Two electrons in a triple well, in one dimension

Two electrons (ħ = m = 1) move in the continuum on the whole line, in the potential v(x) = −5/cosh²(x + 2.5) − 4.5/cosh²(x) − 5/cosh²(x − 2.5). They have the softened Coulomb repulsion w(r) = 0.5/√(r² + 0.25). E is the lowest singlet, and E′ the lowest triplet.

Bounds, including those on v, orbital energies and Onsager's cost, are rounded outwards (lower ones down, upper ones up). Gaps come from the printed numbers.

Cutting the line at ±6 with Neumann conditions can only lower E, and v ≥ −0.019 outside. With one or two electrons out there, their repulsion dropped and the rest bounded as below, the energy is at least −3.916 − 0.019 = −3.935 or −2 × 0.019 = −0.038. So a lower bound for |x| < 6 holds on the whole line, up to −3.935.

Inside the cuts, orbitals 1 to 3 have energies of at least −3.9152, −3.8587, −3.5791. Dropping w gives E ≥ −2 × 3.9152 = −7.8304.

Onsager: w is positive definite, so the two electrons with countercharges 0.6, 0.5 and 0.6 at −2.5, 0 and 2.5 have energy ≥ 0, self-terms included. In place of their repulsion, v gains 0.6w(|x + 2.5|) + 0.5w(|x|) + 0.6w(|x − 2.5|), at a cost of ½(2 + 0.6² + 0.5² + 0.6²)w(0) + 0.6w(2.5) + 0.36w(5) ≤ 1.639. The new levels inside the cuts give E ≥ −2 × 3.284 − 1.639 = −8.207, worse than dropping w.

A preliminary trial state gives E ≤ −7.65. Bazley's inequality w ≥ P[P(w + c)⁻¹P]⁻¹P − c holds for any projection P and shift c > 0. If P keeps the orbital products with energy under the cutoff −7.65 + c, all others stay at or above −7.65, and a finite matrix gives the bound. For the orbitals (1,1) alone, ⟨w⟩ ≈ 0.358 would become 1/2.5741 − 0.15 ≈ 0.238 at c = 0.15. The cutoff −7.5 keeps (1,1), (1,2) and (2,2), where 1/(w + 0.15) ≈ [[2.574, 0, −1.053], [0, 1.573, 0], [−1.053, 0, 2.595]]. From unrounded entries and orbital energies, H becomes [[−7.514, 0, 0.189], [0, −7.288, 0], [0.189, 0, −7.405]], which gives −7.657. The final trial state's main configurations in the first eight orbitals have these uncertified weights.
orbitals | energy | in that matrix's lowest state | in the final trial state
(1,1) | −2 × 3.9152 = −7.8304 | 0.6387 | 0.6149
(2,2) | −2 × 3.8587 = −7.7174 | 0.3613 | 0.3659
(1,3) | −3.9152 − 3.5791 = −7.4943 | left out | 0.0186
(3,3) | −2 × 3.5791 = −7.1582 | left out | 0.0006
all others | – | under 0.0005 | under 0.0005

Rayleigh–Ritz with walls at ±6 gives upper bounds, and gaps are relative to w's effect, 0.176.
c | cutoff | Neumann states | lower | upper | gap | time
0.15 | −7.5 | 3 | −7.657 | −7.641 | 9.1% | 30 ms
2 | −5.65 | 9 | −7.65495 | −7.65468 | 0.15% | 40 ms
5 | −2.65 | 32 | −7.654894 | −7.654874 | 0.011% | 40 ms
Neumann cuts at ±3 give −8.547 inside and −8.307 outside, and walls there give −6.950. Neumann cuts at ±4 give −7.684 inside and −4.837 outside, and walls there give −7.629. Altogether −7.654894 ≤ E ≤ −7.654874.

The same method encloses the other state.
state | bound without w (inside the cuts) | main orbitals and weight | lower | upper | minus E
lowest triplet | −7.7739 | (1,2), 99% | −7.6499155 | −7.6499087 | [0.0049585, 0.0049853]

Other repulsions give:
w | E | E′ − E
0.05/√(r² + 0.25) | [−7.79915, −7.79914] | [0.03828, 0.03831]
0.125/√(r² + 0.25) | [−7.76514, −7.76513] | [0.02335, 0.02338]
0.25/√(r² + 0.25) | [−7.72301, −7.72300] | [0.01244, 0.01246]
0.75/√(r² + 0.25) | [−7.59349, −7.59348] | [0.00242, 0.00244]